CO¹²⁺ at a bond length of 0.16: a lower bound from the local energy of a Jastrow function, built term by term from a shortlist

Two electrons move around these fixed nuclei, with positions (x, y, z) in bohr:
  1: charge 8 at (0, 0, −0.047)
  2: charge 6 at (0, 0, 0.113)
E is the ground-state energy. In atomic units, without the constant repulsion between the nuclei, H = −∇²/2 + V, where ∇ acts on the coordinates of both electrons, u is the distance between them, and V is 1/u plus the sum over electrons and nuclei of −(charge)/(distance). Write Δ for ∇².
A variational calculation with many Gaussians gives −132.239, a little above E (computed). The task is to prove a lower bound without a basis set.

Terms that are alike share a coefficient, and are written as sums:
  Σ is over all the nuclei
  Σ_A is over nucleus 1
  Σ_B is over nucleus 2
  Σ_K is over the pair (1, 2), 0.16 apart
Inside a sum, a is an electron's distance from the first nucleus and b from the second. So |∇a| = 1 and Δa = 2/a, and c = ∇a·∇b is the cosine of the angle between the directions to the two nuclei. Also r² = x² + y² + z². A term for one electron stands for its sum over both.
Terms for both electrons depend on u and, inside a sum, on the electrons' distances a₁ and a₂ from the nucleus, on Hylleraas's coordinates s = a₁ + a₂ and t = a₁ − a₂, and on the scalar product h of their positions measured from it. In those terms p = a₁a₂, and c is instead h/p, the cosine of the angle between the electrons. Then
  |∇s|² = 2, |∇t|² = 2, |∇u|² = 2, |∇h|² = (s² + t²)/2, ∇s·∇t = 0, ∇s·∇u = s(1 − c)/u, ∇s·∇h = sc, ∇t·∇u = t(1 + c)/u, ∇t·∇h = −tc, ∇u·∇h = −u, Δs = 2s/p, Δt = −2t/p, Δu = 4/u, Δh = 0.

The local energy of φ = exp(−S) is
  W = Hφ/φ = V + ΔS/2 − |∇S|²/2.
For any state ψ, integration by parts gives ⟨ψ|H − W|ψ⟩ = ∫|∇ψ − ψ∇φ/φ|²/2 ≥ 0, so E ≥ inf W (Barta's inequality). Here S must be finite inside the region. It may have cusps, but no kink across a surface, which would add a delta function to W. W is concave in the coefficients of S, so optimizing them is a convex problem with one constraint for each configuration, and only a few constraints are active. Adding a multiple of f to S changes W at the rate Δf/2 − ∇S·∇f. It can raise the best bound by at most its coefficient times the sum of these rates, weighted by the active constraints' Lagrange multipliers. Limits are for ε → 0⁺. Where W diverges, the constraint is that its leading coefficient is not negative, and the rates are those of that coefficient. The rates use the printed coefficients. Multipliers and optimized values are only computed. The multipliers add up to 1, apart from those where W diverges, and negligible ones are left out. “Proved” means that W ≥ the bound was verified for all configurations by interval arithmetic on boxes, with 1/r as a coordinate far away, and with each pole bounded through its coefficient. In six dimensions that is costly, so only the last S is proved. To keep it affordable, the optimization holds the coefficient of each pole at a nucleus above 0.096, and that of 1/u above 0.15. The proved bound is rounded down, and the gaps and the final percentage come from the printed energies.

Start with S = α Σ_A(a) + β Σ_B(a), a product of orbitals on all the nuclei. W's poles at the nuclei must not be negative, so α ≥ 8 and β ≥ 6. But far away all the ∇a are parallel, so |∇S|² tends to at least 392, and the best bound is only −196. S needs each cusp only near its own nucleus.

The first new term comes from a scan of logarithms and reciprocals of sums over the nuclei, with constants sized from the charges and the variational calculation. Every candidate in turn is added, with all the coefficients roughly optimized, and one is picked by how much of the gap to the computed E it closes, with a penalty for its length. The other candidates shown are sampled afterwards, favouring those that gain, but leaving out any that beat it or nearly tie.

Round 1. About 60 candidates are tried for a term γf, including these:
  f = ln(1.5 Σ_A(exp(−6a)) + Σ_B(exp(−6a))).
  f = ln(Σ(1/(0.5 + a)⁴)), for which, with m for the sum, ∇m = Σ((−4/(0.5 + a)⁵)∇a), Δm = Σ(20/(0.5 + a)⁶ − 8/(a(0.5 + a)⁵)) and Δf = Δm/m − |∇m|²/m².
  f = ln(Σ(1/(0.5 + a))), for which, with m for the sum, ∇m = Σ((−1/(0.5 + a)²)∇a), Δm = Σ(2/(0.5 + a)³ − 2/(a(0.5 + a)²)) and Δf = Δm/m − |∇m|²/m².
  f = ln(Σ(exp(−4a))), for which, with m for the sum, ∇m = Σ((−4 exp(−4a))∇a), Δm = Σ((16 − 8/a) exp(−4a)) and Δf = Δm/m − |∇m|²/m².
With all the coefficients optimized again:
  f | best γ | bound
  ln(1.5 Σ_A(exp(−6a)) + Σ_B(exp(−6a))) | −1.4 | −137
  ln(Σ(1/(0.5 + a)⁴)) | −1.1 | −147
  ln(Σ(1/(0.5 + a))) | −10 | −160
  ln(Σ(exp(−4a))) | −3.0 | −138
Keep ln(1.5 Σ_A(exp(−6a)) + Σ_B(exp(−6a))), so that S = α Σ_A(a) + β Σ_B(a) + γ ln(1.5 Σ_A(exp(−6a)) + Σ_B(exp(−6a))).
Refined further, the optimum has γ ≈ −1.39, β ≈ 0.909 and α ≈ 1.48, and before rounding gives inf W ≈ −137.3 (computed), which leaves a gap of 5.1 to the computed E.
At the optimum, the active constraints are:
  (1) electron 1 at (0.116, 0, 0.02), 0.13 from nucleus 1; electron 2 at (−0.116, 0, 0.021), 0.13 from nucleus 1; u ≈ 0.23: multiplier 0.76
  (2) electron 1 at (−0.001, 0, −0.094), 0.047 from nucleus 1; electron 2 at (0.003, 0, 0.177), 0.064 from nucleus 2; u ≈ 0.27: multiplier 0.21
  (3) electron 1 at (−0.01, 0, −0.09), 0.044 from nucleus 1; electron 2 at (0.07, 0, 0.15), 0.079 from nucleus 2; u ≈ 0.25: multiplier 0.03

Later terms often gain nothing until others are there, so a larger search, which is not shown, first makes a shortlist. From about 250 simple terms, sized in the same way, it adds many to S, picking each to reduce the mean square of W's shortfall below a goal near the computed E. It then drops the least useful of them until 10 are left, and repeats the adding and dropping twice more.
The later rounds go back to the S of round 1, and only decide in what order to add these terms, and when to stop. Each optimizes roughly with every unused one, then fully with the three that look best, and keeps the best of those. Their pairs are tried too, and the best pair is kept instead if it does clearly better and none of the three gains much alone. Only then are the pairs shown, without near-ties. A few other terms are drawn at random for comparison. They are never kept, and are left out if they nearly tie with the best of the three, or beat it.

Round 2. The shortlist has 10 candidates for a term δf, and these look best:
  f = Σ_K(ln(a + b)), Δf = Σ_K(2/(a(a + b)) + 2/(b(a + b)) − 2(1 + c)/(a + b)²).
  f = u, Δf = 4/u.
  f = u/(0.3 + u), Δf = 4/(u(0.3 + u)) − 8/(0.3 + u)² + 4u/(0.3 + u)³.
Others, for comparison:
  f = Σ_A(ln(0.005 + a²)), Δf = Σ_A(6/(0.005 + a²) − 4a²/(0.005 + a²)²).
  f = Σ_A(1/(0.005 + a²)), Δf = Σ_A(8a²/(0.005 + a²)³ − 6/(0.005 + a²)²).
  f = z/(0.01 + r²)², Δf = 24r²z/(0.01 + r²)⁴ − 20z/(0.01 + r²)³.
  f = Σ(u²/(0.2 + s)³), Δf = Σ(12/(0.2 + s)³ − 12s(1 − c)/(0.2 + s)⁴ − 6su²/(p(0.2 + s)⁴) + 24u²/(0.2 + s)⁵).
With all the coefficients optimized again:
  f | rates at (1), (2), (3) | weighted sum | best δ | bound
  Σ_K(ln(a + b)) | −37, −42, −32 | −38 | −0.058 | −136.1
  u | −9.3, −14, −12 | −10 | −0.16 | −136.0
  u/(0.3 + u) | −14, −16, −15 | −14 | −0.13 | −135.5
  Σ_A(ln(0.005 + a²)) | −65, 130, 160 | −17 | −0.022 | −137.1
  Σ_A(1/(0.005 + a²)) | 8700, −13000, −17000 | 3400 | no gain (meaning under about 1% of what is left to gain)
  z/(0.01 + r²)² | 750, 45000, 52000 | 12000 | 0.000026 | −137.1
  Σ(u²/(0.2 + s)³) | −74, −180, −150 | −99 | −0.015 | −136.3
Keep u/(0.3 + u), so that S = α Σ_A(a) + β Σ_B(a) + γ ln(1.5 Σ_A(exp(−6a)) + Σ_B(exp(−6a))) + δu/(0.3 + u).
Refined further, the optimum has δ ≈ −0.128, γ ≈ −1.38, β ≈ 0.93 and α ≈ 1.54, and before rounding gives inf W ≈ −135.5 (computed), which leaves a gap of 3.3.
At the optimum, the active constraints are:
  (1) electron 1 at (0.12, 0, 0.03), 0.14 from nucleus 1; electron 2 at (−0.12, 0, 0.03), 0.14 from nucleus 1; u ≈ 0.24: multiplier 0.6
  (2) electron 1 at (0.04, 0, −0.09), 0.059 from nucleus 1; electron 2 at (0.07, 0, 0.14), 0.075 from nucleus 2; u ≈ 0.23: multiplier 0.4
  (3) electron 1 at (0.02, 0, −0.09), 0.047 from nucleus 1; electron 2 at (0.02 + 0.8ε, −0.6ε, 0.1ε − 0.09), 0.047 from nucleus 1; u → 0: εW → 6.63δ + 0.995 (to three digits), multiplier 1.8

Round 3. The shortlist has nine candidates for a term ηf, and these look best:
  f = Σ_K(ln(a + b)).
  f = Σ_K(1/(a + b)), Δf = Σ_K(−2/(a(a + b)²) − 2/(b(a + b)²) + 4(1 + c)/(a + b)³).
  f = Σ(t²/(0.2 + u)), Δf = Σ(4/(0.2 + u) − 4t²/(p(0.2 + u)) − 4t²(2 + c)/(u(0.2 + u)²) + 4t²/(0.2 + u)³).
Others, for comparison:
  f = ln(0.2 + u), Δf = 4/(u(0.2 + u)) − 2/(0.2 + u)².
  f = Σ_B(u²/(0.2 + s)³), Δf = Σ_B(12/(0.2 + s)³ − 12s(1 − c)/(0.2 + s)⁴ − 6su²/(p(0.2 + s)⁴) + 24u²/(0.2 + s)⁵).
With all the coefficients optimized again:
  f | rates at (1), (2), (3) | weighted sum | best η | bound
  Σ_K(ln(a + b)) | −39, −38, 0 | −39 | −0.051 | −134.4
  Σ_K(1/(a + b)) | 250, 320, 0 | 280 | 0.0031 | −134.9
  Σ(t²/(0.2 + u)) | 9.1, −2.0, 0 | 4.7 | 0.075 | −135.2
  ln(0.2 + u) | −26, −20, 10 | −5.6 | −0.031 | −135.4
  Σ_B(u²/(0.2 + s)³) | −39, −20, 0 | −31 | −0.0054 | −135.5
Keep Σ_K(ln(a + b)), so that S = α Σ_A(a) + β Σ_B(a) + γ ln(1.5 Σ_A(exp(−6a)) + Σ_B(exp(−6a))) + δu/(0.3 + u) + η Σ_K(ln(a + b)).
Refined further, the optimum has η ≈ −0.0504, δ ≈ −0.128, γ ≈ −1.42, β ≈ 1 and α ≈ 1.63, and before rounding gives inf W ≈ −134.42 (computed), which leaves a gap of 2.2.
At the optimum, the active constraints are:
  (1) electron 1 at (−0.14, 0, 0.03), 0.16 from nuclei 1 and 2; electron 2 at (0.14, 0, 0.03), 0.16 from nuclei 1 and 2; u ≈ 0.28: multiplier 0.95
  (2) electron 1 at (0.01, 0, 0.02), 0.068 from nucleus 1; electron 2 at (0.2, 0, 0.21), 0.22 from nucleus 2; u ≈ 0.27: multiplier 0.05
  (3) electron 1 at (ε, 0, −0.047), on nucleus 1; electron 2 at (0.08, 0, 0.08), 0.087 from nucleus 2; u ≈ 0.15: εW → α − 4.78γ + 6.25η − 8 (to three digits), multiplier 4.6
  (4) electron 1 at (ε, 0, 0.113), on nucleus 2; electron 2 at (0.1, 0, −0.01), 0.11 from nucleus 1; u ≈ 0.16: εW → β − 3.81γ + 6.25η − 6 (to three digits), multiplier 2.3
  (5) electron 1 at (0.09, 0, 0.03), 0.12 from nuclei 1 and 2; electron 2 at (0.09 + 0.8ε, −0.4ε, 0.03 − 0.5ε), 0.12 from nuclei 1 and 2; u → 0: εW → 6.51δ + 0.976 (to three digits), multiplier 1.9

Round 4. The shortlist has eight candidates for a term ζf, and these look best:
  f = Σ_K(1/(a + b)).
  f = u.
  f = Σ_K(b/(0.03 + a)), Δf = Σ_K(2/(b(0.03 + a)) − 2b/(a(0.03 + a)²) − 2c/(0.03 + a)² + 2b/(0.03 + a)³).
Another, for comparison:
  f = Σ(t⁴/(0.2 + s)⁴), Δf = Σ(24t²/(0.2 + s)⁴ − 8t⁴/(p(0.2 + s)⁴) − 8st⁴/(p(0.2 + s)⁵) + 40t⁴/(0.2 + s)⁶).
With all the coefficients optimized again:
  f | rates at (1), (2), (3), (4), (5) | weighted sum | best ζ | bound
  Σ_K(1/(a + b)) | 250, −880, −39, −39, 0 | −76 | −0.0065 | −134.0090
  u | −11, 0.11, 0, 0, 2.0 | −6.6 | −0.055 | −134.0778
  Σ_K(b/(0.03 + a)) | 27, 220, −180, 5.3, 0 | −780 | −0.00060 | −134.0094
  Σ(t⁴/(0.2 + s)⁴) | 0, −2.4, −1.3, −1.4, 0 | −9.3 | no gain
Keep Σ_K(1/(a + b)), so that S = α Σ_A(a) + β Σ_B(a) + γ ln(1.5 Σ_A(exp(−6a)) + Σ_B(exp(−6a))) + δu/(0.3 + u) + η Σ_K(ln(a + b)) + ζ Σ_K(1/(a + b)).
Refined further, the optimum has ζ ≈ −0.00651, η ≈ −0.088, δ ≈ −0.128, γ ≈ −1.37, β ≈ 1.18 and α ≈ 1.85, and before rounding gives inf W ≈ −134.01 (computed), which leaves a gap of 1.8.
At the optimum, the active constraints are:
  (1) electron 1 at (−0.13, 0, 0.04), 0.15 from nucleus 2; electron 2 at (0.13, 0, 0.04), 0.15 from nucleus 2; u ≈ 0.26: multiplier 0.59
  (2) electron 1 at (0.077, 0, 0.009), 0.095 from nucleus 1; electron 2 at (0.528, 0, 0.221), 0.54 from nucleus 2; u ≈ 0.50: multiplier 0.28
  (3) electron 1 at (0.041, 0, 0.165), 0.066 from nucleus 2; electron 2 at (0.067, 0, −0.043), 0.067 from nucleus 1; u ≈ 0.21: multiplier 0.13
  (4) electron 1 at (ε, 0, −0.047), on nucleus 1; electron 2 at (0.1, 0, 0.09), 0.10 from nucleus 2; u ≈ 0.17: εW → α − 4.78γ + 6.25η − 39.1ζ − 8 (to three digits), multiplier 3.7
  (5) electron 1 at (0.09, 0, 0.03), 0.12 from nuclei 1 and 2; electron 2 at (0.09 + 0.8ε, −0.4ε, 0.03 − 0.5ε), 0.12 from nuclei 1 and 2; u → 0: εW → 6.51δ + 0.976 (to three digits), multiplier 1.4
  (6) electron 1 at (ε, 0, 0.113), on nucleus 2; electron 2 at (0.1, 0, −0.05), 0.10 from nucleus 1; u ≈ 0.19: εW → β − 3.81γ + 6.25η − 39.1ζ − 6 (to three digits), multiplier 1.4

Round 5. The shortlist has seven candidates for a term κf, and these look best:
  f = Σ_K(a/(0.03 + b)), Δf = Σ_K(2/(a(0.03 + b)) − 2a/(b(0.03 + b)²) − 2c/(0.03 + b)² + 2a/(0.03 + b)³).
  f = u.
  f = Σ_K(b/(0.03 + a)).
Another, for comparison:
  f = Σ_K((a − b)²), Δf = Σ_K(12 − 4a/b − 4b/a − 4c).
With all the coefficients optimized again:
  f | rates at (1), (2), (3), (4), (5), (6) | weighted sum | best κ | bound
  Σ_K(a/(0.03 + b)) | 9.0, 31, 6.1, 5.3, 0, −180 | −220 | −0.00036 | −133.97
  u | −10, 0.71, −2.4, 0, 2.0, 0 | −3.2 | −0.024 | −133.96
  Σ_K(b/(0.03 + a)) | 32, 65, 57, −180, 0, 5.3 | −610 | −0.00024 | −133.94
  Σ_K((a − b)²) | 2.1, 2.1, −2.7, −0.32, 0, −0.32 | −0.16 | no gain
Some pairs, as κf + νg:
  f | g | best κ, ν | bound
  Σ_K(b/(0.03 + a)) | Σ_K(a/(0.03 + b)) | −0.00042, −0.00050 | −133.77
  u | Σ_K(a/(0.03 + b)) | −0.033, −0.00045 | −133.90
  Σ_K(b/(0.03 + a)) | u | −0.00023, −0.015 | −133.93
Keep Σ_K(b/(0.03 + a)) and Σ_K(a/(0.03 + b)), so that S = α Σ_A(a) + β Σ_B(a) + γ ln(1.5 Σ_A(exp(−6a)) + Σ_B(exp(−6a))) + δu/(0.3 + u) + η Σ_K(ln(a + b)) + ζ Σ_K(1/(a + b)) + κ Σ_K(b/(0.03 + a)) + ν Σ_K(a/(0.03 + b)).
Refined further, the optimum has ν ≈ −0.000499, κ ≈ −0.000425, ζ ≈ −0.00206, η ≈ −0.0673, δ ≈ −0.128, γ ≈ −1.35, β ≈ 1.19 and α ≈ 1.89, and before rounding gives inf W ≈ −133.77 (computed), which leaves a gap of 1.5.
At the optimum, the active constraints are:
  (1) electron 1 at (0.051, 0, −0.014), 0.061 from nucleus 1; electron 2 at (0.084, 0, 0.239), 0.15 from nucleus 2; u ≈ 0.26: multiplier 0.67
  (2) electron 1 at (−0.16, 0, 0.04), 0.18 from nuclei 1 and 2; electron 2 at (0.16, 0, 0.04), 0.18 from nuclei 1 and 2; u ≈ 0.32: multiplier 0.22
  (3) electron 1 at (0, 0, 0.18), 0.067 from nucleus 2; electron 2 at (0, 0, −0.14), 0.093 from nucleus 1; u ≈ 0.32: multiplier 0.11
  (4) electron 1 at (0.09, 0, 0.03), 0.12 from nuclei 1 and 2; electron 2 at (0.09 + 0.8ε, −0.4ε, 0.03 − 0.5ε), 0.12 from nuclei 1 and 2; u → 0: εW → 6.51δ + 0.976 (to three digits), multiplier 1.1
  (5) electron 1 at (ε, 0, −0.047), on nucleus 1; electron 2 at (0.17, 0, −0.03), 0.17 from nucleus 1; u ≈ 0.17: εW → α − 4.78γ + 6.25η − 39.1ζ − 178κ + 5.26ν − 8 (to three digits), multiplier 0.42
  (6) electron 1 at (ε, 0, 0.113), on nucleus 2; electron 2 at (0.1, 0, −0.01), 0.11 from nucleus 1; u ≈ 0.16: εW → β − 3.81γ + 6.25η − 39.1ζ + 5.26κ − 178ν − 6 (to three digits), multiplier 0.31

Round 6. The shortlist has five candidates for a term τf, and these look best:
  f = u.
  f = Σ(t²/(0.2 + u)).
  f = Σ_A(t²/(0.5 + s + u)²), Δf = Σ_A(4/(0.5 + s + u)² − 4t²/(p(0.5 + s + u)²) − 8t²(2 + c)/(u(0.5 + s + u)³) − 4st²/(p(0.5 + s + u)³) + 12st²(1 − c)/(u(0.5 + s + u)⁴) + 24t²/(0.5 + s + u)⁴).
Others, for comparison:
  f = Σ(ln(0.1 + s)), Δf = Σ(2s/(p(0.1 + s)) − 2/(0.1 + s)²).
  f = Σ(t²/(0.2 + s + u)²), Δf = Σ(4/(0.2 + s + u)² − 4t²/(p(0.2 + s + u)²) − 8t²(2 + c)/(u(0.2 + s + u)³) − 4st²/(p(0.2 + s + u)³) + 12st²(1 − c)/(u(0.2 + s + u)⁴) + 24t²/(0.2 + s + u)⁴).
With all the coefficients optimized again:
  f | rates at (1), (2), (3), (4), (5), (6) | weighted sum | best τ | bound
  u | −0.29, −13, −15, 2.0, 0, 0 | −2.5 | −0.018 | −133.74
  Σ(t²/(0.2 + u)) | −12, 7.7, 0.25, 0, −0.92, −0.88 | −7.0 | −0.041 | −133.57
  Σ_A(t²/(0.5 + s + u)²) | −5.6, 1.4, 1.0, 0, −0.58, 0 | −3.6 | −0.087 | −133.50
  Σ(ln(0.1 + s)) | −1.8, −36, −32, 0, 3.7, 3.9 | −9.9 | −0.024 | −133.69
  Σ(t²/(0.2 + s + u)²) | −7.5, 5.2, 3.4, 0, −1.5, −1.5 | −4.6 | −0.044 | −133.65
Keep Σ_A(t²/(0.5 + s + u)²), so that S = α Σ_A(a) + β Σ_B(a) + γ ln(1.5 Σ_A(exp(−6a)) + Σ_B(exp(−6a))) + δu/(0.3 + u) + η Σ_K(ln(a + b)) + ζ Σ_K(1/(a + b)) + κ Σ_K(b/(0.03 + a)) + ν Σ_K(a/(0.03 + b)) + τ Σ_A(t²/(0.5 + s + u)²).
Refined further, the optimum has τ ≈ −0.0866, ν ≈ −0.000504, κ ≈ −0.000736, ζ ≈ −0.00338, η ≈ −0.0813, δ ≈ −0.128, γ ≈ −1.35, β ≈ 1.24 and α ≈ 1.88, and before rounding gives inf W ≈ −133.5 (computed), which leaves a gap of 1.3.
At the optimum, the active constraints with the largest multipliers, apart from those where W diverges, are:
  (1) electron 1 at (−0.143, 0, 0.029), 0.16 from nucleus 1; electron 2 at (0.143, 0, 0.029), 0.16 from nucleus 1; u ≈ 0.29: multiplier 0.57
  (2) electron 1 at (0, 0, −0.115), 0.068 from nucleus 1; electron 2 at (0, 0, 0.187), 0.074 from nucleus 2; u ≈ 0.30: multiplier 0.16
  (3) electron 1 at (0.024, 0, −0.019), 0.037 from nucleus 1; electron 2 at (0.026, 0, 0.083), 0.040 from nucleus 2; u ≈ 0.10: multiplier 0.1
  (4) electron 1 at (0.06, 0, 0.02), 0.090 from nucleus 1; electron 2 at (−0.58, 0, 0.24), 0.59 from nucleus 2; u ≈ 0.68: multiplier 0.07

Round 7. The shortlist has four candidates for a term ξf, and these look best:
  f = Σ(t²/(0.2 + u)).
  f = u.
  f = Σ(u²/(0.1 + s)³), Δf = Σ(12/(0.1 + s)³ − 12s(1 − c)/(0.1 + s)⁴ − 6su²/(p(0.1 + s)⁴) + 24u²/(0.1 + s)⁵).
Others, for comparison:
  f = Σ_A(t⁴/(0.2 + s)⁴), Δf = Σ_A(24t²/(0.2 + s)⁴ − 8t⁴/(p(0.2 + s)⁴) − 8st⁴/(p(0.2 + s)⁵) + 40t⁴/(0.2 + s)⁶).
  f = Σ(h/(0.2 + s)³), Δf = Σ(−6hs/(p(0.2 + s)⁴) − 6sc/(0.2 + s)⁴ + 24h/(0.2 + s)⁵).
With all the coefficients optimized again:
  f | best ξ | bound
  Σ(t²/(0.2 + u)) | no gain
  u | −0.041 | −133.37
  Σ(u²/(0.1 + s)³) | −0.0010 | −133.47
  Σ_A(t⁴/(0.2 + s)⁴) | no gain
  Σ(h/(0.2 + s)³) | 0.0063 | −133.43
Keep u, so that S = α Σ_A(a) + β Σ_B(a) + γ ln(1.5 Σ_A(exp(−6a)) + Σ_B(exp(−6a))) + δu/(0.3 + u) + η Σ_K(ln(a + b)) + ζ Σ_K(1/(a + b)) + κ Σ_K(b/(0.03 + a)) + ν Σ_K(a/(0.03 + b)) + τ Σ_A(t²/(0.5 + s + u)²) + ξu.
Refined further, the optimum has ξ ≈ −0.0413, τ ≈ −0.124, ν ≈ −0.000431, κ ≈ −0.00075, ζ ≈ −0.00213, η ≈ −0.073, δ ≈ −0.115, γ ≈ −1.35, β ≈ 1.25 and α ≈ 1.88, and before rounding gives inf W ≈ −133.37 (computed), which leaves a gap of 1.1.
At the optimum, the active constraints with the largest multipliers, apart from those where W diverges, are:
  (1) electron 1 at (0.08, 0, 0.11), 0.080 from nucleus 2; electron 2 at (0.07, 0, −0.1), 0.088 from nucleus 1; u ≈ 0.21: multiplier 0.43
  (2) electron 1 at (0.08, 0, 0), 0.093 from nucleus 1; electron 2 at (0.4, 0, 0.12), 0.40 from nucleus 2; u ≈ 0.34: multiplier 0.27
  (3) electron 1 at (0.15, 0, 0.03), 0.17 from nuclei 1 and 2; electron 2 at (−0.15, 0, 0.03), 0.17 from nuclei 1 and 2; u ≈ 0.30: multiplier 0.17
  (4) electron 1 at (0, 0, 0.07), 0.043 from nucleus 2; electron 2 at (0, 0, −0.13), 0.083 from nucleus 1; u ≈ 0.20: multiplier 0.06

Round 8. The shortlist has three candidates for a term θf:
  f = Σ(t²/(0.2 + u)).
  f = Σ(t²u/(0.1 + s)³), Δf = Σ(4t²(2 + c)/(u(0.1 + s)³) + 4u/(0.1 + s)³ − 4t²u/(p(0.1 + s)³) + 6st²(c − 1)/(u(0.1 + s)⁴) − 6st²u/(p(0.1 + s)⁴) + 24t²u/(0.1 + s)⁵).
  f = Σ(u²/(0.1 + s)³).
With all the coefficients optimized again:
  f | best θ | bound
  Σ(t²/(0.2 + u)) | −0.032 | −133.20
  Σ(t²u/(0.1 + s)³) | 0.016 | −133.27
  Σ(u²/(0.1 + s)³) | no gain
Keep Σ(t²/(0.2 + u)), so that S = α Σ_A(a) + β Σ_B(a) + γ ln(1.5 Σ_A(exp(−6a)) + Σ_B(exp(−6a))) + δu/(0.3 + u) + η Σ_K(ln(a + b)) + ζ Σ_K(1/(a + b)) + κ Σ_K(b/(0.03 + a)) + ν Σ_K(a/(0.03 + b)) + τ Σ_A(t²/(0.5 + s + u)²) + ξu + θ Σ(t²/(0.2 + u)).
Refined further, the optimum has θ ≈ −0.0322, ξ ≈ −0.063, τ ≈ −0.144, ν ≈ −0.000562, κ ≈ −0.000848, ζ ≈ −0.00488, η ≈ −0.102, δ ≈ −0.103, γ ≈ −1.34, β ≈ 1.35 and α ≈ 2, and before rounding gives inf W ≈ −133.2 (computed), which leaves a gap of 0.96.
At the optimum, the active constraints with the largest multipliers, apart from those where W diverges, are:
  (1) electron 1 at (0.088, 0, −0.069), 0.091 from nucleus 1; electron 2 at (0.141, 0, 0.191), 0.16 from nucleus 2; u ≈ 0.27: multiplier 0.444
  (2) electron 1 at (0.037, 0, 0.08), 0.050 from nucleus 2; electron 2 at (0.046, 0, −0.024), 0.051 from nucleus 1; u ≈ 0.10: multiplier 0.23
  (3) electron 1 at (0.16, 0, 0.03), 0.18 from nuclei 1 and 2; electron 2 at (−0.16, 0, 0.03), 0.18 from nuclei 1 and 2; u ≈ 0.32: multiplier 0.17
  (4) electron 1 at (0.02, 0, −0.13), 0.085 from nucleus 1; electron 2 at (0.91, 0, −0.23), 0.93 from nucleus 1; u ≈ 0.90: multiplier 0.08

Round 9. The shortlist has two candidates for a term ωf:
  f = Σ(u²/(0.1 + s)³).
  f = Σ(t²u/(0.1 + s)³).
Another, for comparison:
  f = Σ_B(a²/(0.3 + a)), Δf = Σ_B(6/(0.3 + a) − 6a/(0.3 + a)² + 2a²/(0.3 + a)³).
With all the coefficients optimized again:
  f | best ω | bound
  Σ(u²/(0.1 + s)³) | 0.0018 | −133.06
  Σ(t²u/(0.1 + s)³) | 0.024 | −132.93
  Σ_B(a²/(0.3 + a)) | no gain
Keep Σ(t²u/(0.1 + s)³), so that S = α Σ_A(a) + β Σ_B(a) + γ ln(1.5 Σ_A(exp(−6a)) + Σ_B(exp(−6a))) + δu/(0.3 + u) + η Σ_K(ln(a + b)) + ζ Σ_K(1/(a + b)) + κ Σ_K(b/(0.03 + a)) + ν Σ_K(a/(0.03 + b)) + τ Σ_A(t²/(0.5 + s + u)²) + ξu + θ Σ(t²/(0.2 + u)) + ω Σ(t²u/(0.1 + s)³).
Refined further, the optimum has ω ≈ 0.0239, θ ≈ −0.0555, ξ ≈ −0.0839, τ ≈ −0.157, ν ≈ −0.000981, κ ≈ −0.00089, ζ ≈ −0.00498, η ≈ −0.105, δ ≈ −0.0998, γ ≈ −1.35, β ≈ 1.34 and α ≈ 1.97, and before rounding gives inf W ≈ −132.93 (computed), which leaves a gap of 0.69.
The search went on, but no later round gained much, so the rest of the shortlist is left unused.

With the coefficients rounded one at a time, optimizing the rest again, and with room left for the interval arithmetic,
  S = 1.97 Σ_A(a) + 1.336 Σ_B(a) − 1.347 ln(1.5 Σ_A(exp(−6a)) + Σ_B(exp(−6a))) − 0.093u/(0.3 + u) − 0.105 Σ_K(ln(a + b)) − 0.005 Σ_K(1/(a + b)) − 0.0009 Σ_K(b/(0.03 + a)) − 0.001 Σ_K(a/(0.03 + b)) − 0.14 Σ_A(t²/(0.5 + s + u)²) − 0.09u − 0.06 Σ(t²/(0.2 + u)) + 0.024 Σ(t²u/(0.1 + s)³)
is proved to give E ≥ −133. Without the electrons' repulsion the energy would be −138.19 (computed), so the bound recovers about 87% of what the repulsion adds.